Searching for the best lower bound from a fixed number of operators: 4 electrons in 4 orbitals of thiirene with its C2–H5 bond stretched to 2.55 Å

Thiirene (C₂H₂S, SMILES C1=CS1, with its heavy atoms numbered from the left), with its C2–H5 bond stretched from 1.06 to 2.55 Å. Bond lengths in Å: C2–S 1.84. We keep 4 electrons in 4 localized RHF/cc-pVDZ orbitals, and freeze the other 26. Filled in the mean field: 1 = σ(S–C2–H5), 2 = σ(C2–H5). Empty: 3 = σ*(C2–H5), 4 = σ*(C2–S).

Let a_p and b_p remove an up and a down electron from orbital p, and E_pq = a_p†a_q + b_p†b_q. Then H = Σ h_pq E_pq + ½ Σ (pq|rs) (E_pq E_rs − δ_qr E_ps) is defined by these rounded integrals, with h_pq = h_qp and (pq|rs) = (qp|rs) = (rs|pq). Any others are set to zero. That can drop small repulsion integrals. With that and the rounding, this H is only a model of the active space. Energies are in millihartree.
h11 = −1650, h22 = −1601, h33 = −1235, h44 = −1175, h12 = −188, h13 = 60, h14 = −180, h23 = −229, h24 = −78, h34 = 6
(11|11) = 452, (11|22) = 339, (11|33) = 292, (11|44) = 444, (22|22) = 458, (22|33) = 395, (22|44) = 366, (33|33) = 431, (33|44) = 293, (44|44) = 492
(12|12) = 52, (13|13) = 50, (14|14) = 107, (23|23) = 133, (24|24) = 33, (34|34) = 25
(11|12) = 73, (11|13) = −49, (11|14) = 22, (11|23) = 52, (11|24) = 33, (11|34) = 9, (22|12) = 13, (22|13) = 13, (22|14) = 93, (22|23) = 94, (22|24) = 18, (22|34) = −27, (33|12) = −30, (33|13) = 51, (33|14) = 53, (33|23) = −5, (33|24) = 2, (33|34) = −26, (44|12) = 74, (44|13) = −62, (44|14) = 56, (44|23) = 101, (44|24) = 34, (44|34) = −5
(12|13) = −30, (12|14) = 6, (12|23) = 37, (12|24) = 28, (12|34) = 18, (13|14) = 13, (13|23) = −47, (13|24) = 5, (13|34) = −3, (14|23) = 50, (14|24) = 22, (14|34) = −31, (23|24) = 5, (23|34) = −15, (24|34) = 12

E₀ is the lowest energy of this finite-basis H for N↑ = 2 up and N↓ = 2 down electrons. Write u_p = a_p†a_p and d_p = b_p†b_p for the occupations. ⟨H⟩ is linear in the moments, the expectation values of normal-ordered products, which make up the reduced density matrices (RDMs). As H is real, we can take the state to be real, so that a product and its adjoint have the same moment. We also average every state over exchanging up and down, so that ⟨d1⟩ = ⟨u1⟩ and so on. Minimizing ⟨H⟩ over all values of the moments that meet a chosen set of necessary conditions is a semidefinite program, and gives a lower bound (the variational 2-RDM method, or bootstrap).

The N-representability conditions that we impose are:
- Sum rules: ⟨(N↑ − 2)X⟩ = ⟨(N↓ − 2)X⟩ = 0, where X is 1, a_p†a_q or b_p†b_q.
- Box bounds: a product of occupations has a moment between 0 and 1, and any other moment is within ±0.5.
- ⟨A†A⟩ ≥ 0 for each single operator A that is a product of one or two creators or annihilators.
- The square O†O has ⟨O†O⟩ ≥ 0 for every real combination O of the operators in a chosen basis, so that their moment matrix ⟨A†B⟩ is positive semidefinite. It has a block for each way of changing N↑ and N↓, up to exchanging them: a†a (with b†b and 1), a†b, aa, ba, a†a†, a†b†, a and a†. Complete blocks give the P (pair), Q (hole pair) and G (particle–hole) conditions.

This H is small enough to diagonalize, so we do that first. To make a trial state, we take the main kets of the exact lowest state, and optimize and round their amplitudes. This trial state, which we don't normalize, gives an upper bound. In its kets, pq creates the singlet pair a_p†b_q† + a_q†b_p†, and pp creates a_p†b_p†.
ψ = 200|11 22⟩ − 61|11 33⟩ − 29|12 33⟩ − 19|22 33⟩ − 18|22 44⟩ − 15|11 23⟩ − 8|14 23⟩ + 8|33 44⟩ + 5|12 44⟩ − 5|22 34⟩ + 4|14 22⟩ − 3|11 24⟩ − 3|11 44⟩ − 3|14 33⟩ − 2|13 24⟩ + 2|23 44⟩
Its energy is U ≈ −4417.128, and its correlation energy, counted from its first ket, is 77. The orbitals hold 1.92, 1.79, 0.26 and 0.03 electrons. By the gap we mean U minus the lower bound, and by a gain or loss a rise or fall of the lower bound. We also solve with complete blocks beforehand, and use that bound and E₀ to judge our progress and decide when to stop.

We start with the operators that come nearest to annihilating ψ, those whose ⟨A†A⟩ in ψ is under 0.7 times its average over all states with this number and spin:
Block a†a: all but the constant, u1, u2, a3†a1, a3†a2, a4†a1, a4†a2, d1, d2, b3†b1, b3†b2, b4†b1 and b4†b2
Block a†b: all but a3†b1, a3†b2, a4†b1 and a4†b2
Block aa: all but a2a1
Block ba: all but b1a1, b2a1, b1a2 and b2a2
Block a†a†: all but a3†a4†
Block a†b†: all but a3†b3†, a3†b4†, a4†b3† and a4†b4†
Block a: a3, a4
Block a†: a1†, a2†
The bound is then −5043.

We may add 11 operators, and want the smallest gap. We first choose them greedily. At each step we look for single operators or small groups that would rule out the current minimizer, and shortlist them, mainly by cheap estimates that use ψ. We try each candidate by solving again, and keep the one that raises the bound most per operator. Those that we show or work through are picked afterwards: the winner, and a sample that favours large gains and violations. Choices are made before rounding, and ties or very near ties are broken arbitrarily. Gains, losses and computed bounds follow from the rounded gaps, so a very small gain or loss shows as zero. Moments, matrix entries, weights and other diagnostics are each rounded from unrounded values, so they can disagree in the last digits, or show as zero when small. Numbers are computed in floating point unless they are called proved. Proved bounds are rounded outwards, and the windows between them come from the printed numbers, as do percentages. By the minimizer we mean the optimal moments, taken near their analytic centre if they aren't unique.

The dual solution is a certificate: it writes ⟨H⟩ as the bound plus nonnegative terms, such as weighted squares. A term's slack is its value in ψ, so the slacks add up to the gap and show where the bound, or ψ, falls short. In a tight certificate, an operator's square can therefore have a large weight only if the operator nearly annihilates ψ. A certificate's split into squares isn't unique, so squares that we quote in different places can come from different splits.

Step 1. The gap is 626. We try 31 candidates, and show 13.
Slack in each block or other part of the certificate, leaving out any that rounds to zero: box bounds 563, single operators 4, a†a 16, a†b 6, ba 20, a†b† 17.
Terms with most slack, taking at most one from each block: 200(0.5 + ⟨a1†b2†b3a4⟩) has 93; 214(0.5 + ⟨a1†b1†b4a4⟩) has 88; 180(0.5 − ⟨a1†a2†a4a3⟩) has 85.
(a) The minimizer has ⟨a2†b2†b4a3⟩ = −0.5 (0.00 in ψ; coefficient 20 in ⟨H⟩, counting every term with this moment), ⟨a1†a2†a4a3⟩ = 0.5 (0.03 in ψ; coefficient −180 in ⟨H⟩), ⟨u2⟩ = 0.61, ⟨u4⟩ = 0.01, ⟨u1u4⟩ = 0.00, ⟨u2u3⟩ = 0.11, ⟨u2u4⟩ = 0.00 and ⟨a1†b4†b2a4⟩ = 0.00. For O = a1†a4 + a3†a2 + b2†b4,
⟨O†O⟩ = [⟨u4⟩ − ⟨u1u4⟩] + [⟨u2⟩ − ⟨u2u3⟩] + [⟨u4⟩ − ⟨u2u4⟩] − 2⟨a1†a2†a4a3⟩ + 2⟨a1†b4†b2a4⟩ + 2⟨a2†b2†b4a3⟩ = 0.01 + 0.50 + 0.01 − 1.00 + 0.00 − 1.00 = −1.48, against 0.83 in ψ.
Adding a3†a2 would constrain ⟨a1†b2†b3a4⟩, ⟨a1†a2†a4a3⟩, ⟨a1†b2†b3a3⟩, ⟨a2†b2†b3a3⟩ and ⟨a2†b2†b4a3⟩, whose box-bound terms have slack 93 + 85 + 71 + 63 + 10 = 322. It gains 330.
(b) For O = a2†a4 + 0.6 b3†b2,
⟨O†O⟩ = [⟨u4⟩ − ⟨u2u4⟩] + 0.36[⟨u2⟩ − ⟨u2u3⟩] + 1.2⟨a2†b2†b4a3⟩ = 0.01 + 0.18 − 0.60 = −0.41, against 0.32 in ψ.
Adding b3†b2 would constrain ⟨a1†b2†b3a4⟩, ⟨a1†a2†a4a3⟩, ⟨a1†b2†b3a3⟩, ⟨a2†b2†b3a3⟩ and ⟨a2†b2†b4a3⟩, whose box-bound terms have slack 93 + 85 + 71 + 63 + 10 = 322. It gains 330.
(c) The minimizer has ⟨a1†b2†b4a3⟩ = −0.5 (−0.01 in ψ; coefficient 20 in ⟨H⟩), ⟨u2d3⟩ = 0.50 (0.03 in ψ), ⟨a2†b2†b3a3⟩ = −0.5 (−0.26 in ψ; coefficient 266 in ⟨H⟩), ⟨u3⟩ = 0.50, ⟨u1d4⟩ = 0.00 and ⟨a1†b3†b4a2⟩ = 0.00. For O = a3†b2 − 0.8 a1†b4 − 0.8 a2†b3,
⟨O†O⟩ = [⟨u2⟩ − ⟨u2d3⟩] + 0.64[⟨u4⟩ − ⟨u1d4⟩] + 0.64[⟨u3⟩ − ⟨u2d3⟩] + 1.6⟨a1†b2†b4a3⟩ + 1.6⟨a2†b2†b3a3⟩ − 1.28⟨a1†b3†b4a2⟩ = 0.11 + 0.01 + 0.00 − 0.80 − 0.80 + 0.00 = −1.48, against 0.49 in ψ.
Adding a3†b2 would constrain ⟨a1†b2†b3a3⟩, ⟨a2†b2†b3a3⟩, ⟨a2†b2†b4a3⟩ and ⟨a1†b2†b4a3⟩, whose box-bound terms have slack 71 + 63 + 10 + 10 = 154. It gains 183.
Gains from other candidates: u1, a3†a2 and b3†b2 → 351; a3†a1 → 215; a3†a2, d1 and b3†b2 → 351; b4†b1 → 293; a3†b1 → 229; b1a1 → 157; a3†a4† → 80; a3†b3† → 218; a4†b4† → 158; a3† → 0.
We keep a3†a2, which moves an electron from σ(C2–H5) to σ*(C2–H5).

Step 2. The gap is 295.7. We try 32 candidates, and show 11.
(a) The minimizer has ⟨a1†b2†b4a4⟩ = −0.5 (−0.03 in ψ; coefficient 88 in ⟨H⟩), ⟨a1†b1†b4a4⟩ = −0.5 (−0.09 in ψ; coefficient 214 in ⟨H⟩), ⟨u1⟩ = 0.92, ⟨u4⟩ = 0.02, ⟨u1u4⟩ = 0.00, ⟨u2u4⟩ = 0.01 and ⟨u4a1†a2⟩ = 0.00. For O = a1†a4 + a2†a4 + 0.8 b4†b1,
⟨O†O⟩ = [⟨u4⟩ − ⟨u1u4⟩] + [⟨u4⟩ − ⟨u2u4⟩] + 0.64[⟨u1⟩ − ⟨u1u4⟩] − 2⟨u4a1†a2⟩ + 1.6⟨a1†b1†b4a4⟩ + 1.6⟨a1†b2†b4a4⟩ = 0.02 + 0.01 + 0.59 + 0.00 − 0.80 − 0.80 = −0.98, against 0.45 in ψ.
Adding b4†b1 would constrain ⟨a1†b1†b4a4⟩, ⟨a1†b2†b4a4⟩ and ⟨a1†b1†b4a3⟩, whose box-bound terms have slack 88 + 42 + 25 = 155. It gains 151.0.
(b) For O = b2†b4 + 0.4 a4†a1,
⟨O†O⟩ = [⟨u4⟩ − ⟨u2u4⟩] + 0.16[⟨u1⟩ − ⟨u1u4⟩] + 0.8⟨a1†b2†b4a4⟩ = 0.01 + 0.15 − 0.40 = −0.24, against 0.14 in ψ.
Adding a4†a1 would constrain ⟨a1†b1†b4a4⟩, ⟨a1†b2†b4a4⟩ and ⟨a1†b1†b4a3⟩, whose box-bound terms have slack 88 + 42 + 25 = 155. It gains 148.6.
(c) The minimizer has ⟨a1†b2†b4a4⟩ = −0.5 (−0.03 in ψ; coefficient 88 in ⟨H⟩) and ⟨a1†b1†b4a4⟩ = −0.5 (−0.09 in ψ; coefficient 214 in ⟨H⟩). For A = a1†b1†, B = a1†b2† and C = a4†b4†,
⟨A†A⟩ = 1 − 2⟨u1⟩ + ⟨u1d1⟩ = 0.01
⟨A†B⟩ = −⟨a1†a2⟩ + ⟨d1a1†a2⟩ = −0.01, ⟨B†B⟩ = 1 − ⟨u1⟩ − ⟨u2⟩ + ⟨u1d2⟩ = 0.02
⟨A†C⟩ = ⟨a1†b1†b4a4⟩ = −0.5, ⟨B†C⟩ = ⟨a1†b2†b4a4⟩ = −0.5, ⟨C†C⟩ = 1 − 2⟨u4⟩ + ⟨u4d4⟩ = 0.97
So O = A + B + 0.7C has ⟨O†O⟩ = −0.91, against 0.34 in ψ.
Adding a4†b4† would constrain ⟨a1†b1†b4a4⟩, ⟨a1†b2†b4a4⟩ and ⟨a2†b2†b4a4⟩, whose box-bound terms have slack 88 + 42 + 32 = 162. It gains 147.4.
Gains from other candidates: the constant → 2.9; u1 → 3.1; a3†a1 and a4†a1 → 216.2; a4†a2 → 78.5; b4†b2 → 80.0; a4†b1 → 146.5; b1a1 → 139.4; a3†b4†, a4†b3† and a4†b4† → 187.5.
We keep b4†b1, which moves an electron from σ(S–C2–H5) to σ*(C2–S). The new certificate has b4†b1 in the square of a1†a4 + 0.41 a2†a4 + 0.29 b1†b4 + 0.27 b4†b1 + …, with weight 393, and its cross terms with b4†b1 supply all of the coefficient 214 of ⟨a1†b1†b4a4⟩ in ⟨H⟩.

Step 3. The gap is 144.7. We try 27 candidates.
Slack by part: box bounds 84, a†a 45, a†b 3, aa 1, ba 6, a†a† 1, a†b† 5.
Terms with most slack: 100(0.5 + ⟨a1†b1†b3a3⟩) has 42; the square of b2†b3 + 0.76 a3†a2 − 0.72 b1†b3 + 0.63 a1†a4 + … with weight 168 has 34.
The off-diagonal moments that lower the minimizer's energy most, relative to ψ, are ⟨a1†b1†b3a3⟩ = −0.5 (−0.08 in ψ; coefficient 100 in ⟨H⟩), ⟨a1†a2⟩ = 0.09 (0.05 in ψ; coefficient −752 in ⟨H⟩) and ⟨a2†b2†b4a4⟩ = −0.5 (−0.02 in ψ; coefficient 66 in ⟨H⟩).
As a check, we then solve for each operator not yet in block a†a, with these gains: the constant → 3.2; u1 → 4.3; u2 → 3.5; a3†a1 → 55.8; a4†a1 → 4.0; a4†a2 → 36.6; d1 → 3.9; d2 → 3.7; b3†b1 → 49.1; b3†b2 → 13.4; b4†b2 → 38.4.
And for each not yet in block a†b: a3†b1 → 38.8; a3†b2 → 24.2; a4†b1 → 10.2; a4†b2 → 30.4.
And for each not yet in block aa: a2a1 → 0.8.
And for each not yet in block ba: b1a1 → 36.6; b2a1 → 10.6; b1a2 → 10.6; b2a2 → 43.7.
And for each not yet in block a†a†: a3†a4† → 0.8.
And for each not yet in block a†b†: a3†b3† → 67.9; a3†b4† → 10.4; a4†b3† → 10.4; a4†b4† → 36.2.
The best of these is also the best of our candidates. We keep a3†b3†, which puts a pair into σ*(C2–H5). To see why a2†b2† and a3†b3† go together, note that a2†b2†|11 33⟩ = a3†b3†|11 22⟩. These kets have amplitudes −61 and 200 in ψ, so they cancel in a2†b2† + 0.3 a3†b3†. Its square averages to 0.00064 in ψ, against 0.081 for a2†b2† alone. The new certificate has a3†b3† in the square of a2†b2† + 0.53 a1†b1† + 0.5 a3†b3† − 0.37 a1†b2† + …, with weight 190, and its cross terms with a3†b3† supply all of the coefficient 100 of ⟨a1†b1†b3a3⟩ in ⟨H⟩.

In tables, O combines the new operators, and perhaps some already in the basis, so that its square has a negative average at the minimizer.

Steps 4 to 10, showing only what we keep:
step | gap | add | O | ⟨O†O⟩ | in ψ | gain
4 | 76.8 | a4†b4† | a2†b2† + 0.5 a4†b4† | −0.19 | 0.31 | 40.4
5 | 36.4 | a3†b4† | a1†b2† + 0.5 a3†b4† | −0.27 | 0.23 | 16.9
6 | 19.48 | b3†b2 | a1†a4 + 0.6 a2†a3 + 0.3 b3†b2 + 0.2 b4†b1 | −0.018 | 0.020 | 4.86
7 | 14.62 | a3†a1 | b1†b3 + 0.9 b2†b4 − 0.7 b2†b3 − 0.35 a3†a2 + 0.2 a3†a1 | −0.0080 | 0.0071 | 2.45
8 | 12.17 | u1, u2 | d4 + 0.9 a2†a1 − 0.9 u3 + 0.8 u1 − 0.8 u2 + 0.6 a3†a4 | −0.0090 | 0.016 | 4.56
9 | 7.61 | b4†b2 | a2†a4 + 0.1 b4†b2 − 0.05 a3†a1 | −0.0045 | 0.0087 | 1.82
10 | 5.79 | b3†b1 | (no short one found with round coefficients and a sizeable violation) | – | – | 0.93

With 11 operators added, the bound is −4421.99 and the gap is 4.86.

Later choices can make earlier ones redundant, so we next try swaps. We take out each of the added operators in turn, try up to 20 likely others in its place, and list the best of them. For up to seven rounds we make the best swap, unless it gains very little. After the first round, a table may show only the best swap and a random sample of the others.

Swap 1. The gap is 4.86.
Terms with most slack: the square of a1†a4 − 0.5 a2†a1 − 0.48 a3†a4 − 0.46 u1 + … with weight 307 has 1.3; the square of a2†b2† + 0.36 a3†b3† + 0.3 a3†b2† + 0.3 a1†b1† + … with weight 162 has 0.8.
take out | gap without it | put in | gap then
u1 | 9.79 | 1 | 4.86
u2 | 9.05 | 1 | 4.86
a3†a1 | 8.39 | d1 | 5.50
a3†a2 | 12.76 | a4†a1 | 7.67
b3†b1 | 5.79 | a4†a1 | 4.86
b3†b2 | 12.61 | a4†a1 | 7.23
b4†b1 | 16.52 | a4†a1 | 5.39
b4†b2 | 6.87 | a4†a2 | 5.21
a3†b3† | 14.37 | a3†b2 | 9.80
a3†b4† | 5.27 | d1 | 4.30
a4†b4† | 8.20 | b2a2 | 6.51
We swap a3†b4† for d1.

Swap 2. The gap is 4.30.
take out | gap without it | put in | gap then
u1 | 5.48 | 1 | 4.30
u2 | 10.26 | 1 | 4.30
a3†a1 | 5.73 | a4†a1 | 5.09
a3†a2 | 12.04 | a4†a1 | 7.91
d1 | 5.27 | d2 | 4.30
b3†b1 | 5.65 | a4†a1 | 4.79
b3†b2 | 14.73 | a4†a1 | 7.68
b4†b1 | 21.93 | a4†a1 | 5.30
b4†b2 | 7.34 | a4†a2 | 5.30
a3†b3† | 13.52 | b2a2 | 8.37
a4†b4† | 7.50 | b2a2 | 5.19
These swaps would gain very little, if anything, so we stop.

A greedy search favours the blocks that it has already opened. So for each block that lacks more than 4 operators at the start, we also try filling it first, and using the others only once it stops gaining. In both stages we undo any last steps that gain little per operator. These are the operators picked, with the gap after each:
Block a†a first: a3†a2 → 295.7; b4†b1 → 144.7; a3†a1 → 88.9; b4†b2 → 59.1; b3†b2 → 37.2; u1 → 30.6; d2 → 17.93; b3†b1 → 15.87; a4†a1 → 15.24; the constant → 14.81; a3†b3† → 6.99.
We also try a beam search, with a tighter shortlist. It extends each basis by only its most promising candidates, and keeps the best four such bases of each size, counting those with equal gaps as one. It picks these, with the gap after each: a3†a2 → 295.7; a4†b4† → 148.3; a3†b3† → 72.4; a3†b4† → 30.6; b3†b2 → 23.50; a4†a1 → 14.62; a3†a1 → 12.65; u1, u2, a4†a2 and b3†b1 → 4.34.

We can also work downwards, by completing blocks and then repeatedly dropping the new operators that the certificate needs least, until few enough are left:
blocks completed | new operators | gap with them all | left after pruning | gap
all | 31 | 1.622 | 1, a3†a2, d2, b3†b1, b3†b2, b4†b1, b1a1, b1a2, b2a2, a3†b3†, a4†b4† | 5.79
We also try completing block a†a, but even that doesn't beat the greedy choice, so we don't prune it.

The best choice that we kept is u1, u2, a3†a1, a3†a2, d1, b3†b1, b3†b2, b4†b1, b4†b2, a3†b3† and a4†b4†, with a gap of 4.30 against the greedy 4.86. It has 10 operators in common with the greedy choice.

Completing every block, which gives all of P, Q and G, would leave a gap of 1.622. Adding the T1 and T2 conditions as well, ⟨O†O + OO†⟩ ≥ 0 for every cubic O, would leave 0.324.

The sum-of-squares certificate for the conditions that we chose, rounded to rational numbers and verified in exact arithmetic, proves E₀ ≥ −4421.44. These are some of its main squares:
weight | operator | slack
820 | a1†a4 + 0.27 a2†a4 + 0.22 a2†a3 − 0.16 d1 + … | 0.96
293 | d4 + 0.86 d1 − 0.78 u3 + 0.58 b2†b1 + … | 0.57
166 | a2†b2† + 0.35 a3†b3† + 0.29 a1†b1† + 0.26 a2†b3† + … | 0.77
66 | a2†a3 + 0.84 b2†b3 − 0.62 a1†a3 + 0.61 u4 + … | 0.59
37 | a2†a4 − 0.75 u3 + 0.69 u4 − 0.64 b1†b3 + … | 0.35
26 | a3†a4 + 0.71 a2†a1 − 0.6 u3 − 0.6 u2 + … | 0.24
Since a1†a4 takes an electron from the nearly empty σ*(C2–S), it nearly annihilates ψ, and its square averages to only 0.012 there.
Since a1†b1† puts an electron into the nearly full σ(S–C2–H5), it nearly annihilates ψ, and its square averages to only 0.017 there.

With the trial state, we have proved −4421.44 ≤ E₀ ≤ −4417.12, a window of 4.32, or 5.6% of ψ's correlation energy. Our earlier diagonalization gave E₀ ≈ −4417.45, so the lower bound is off by 3.99 and the upper by 0.33.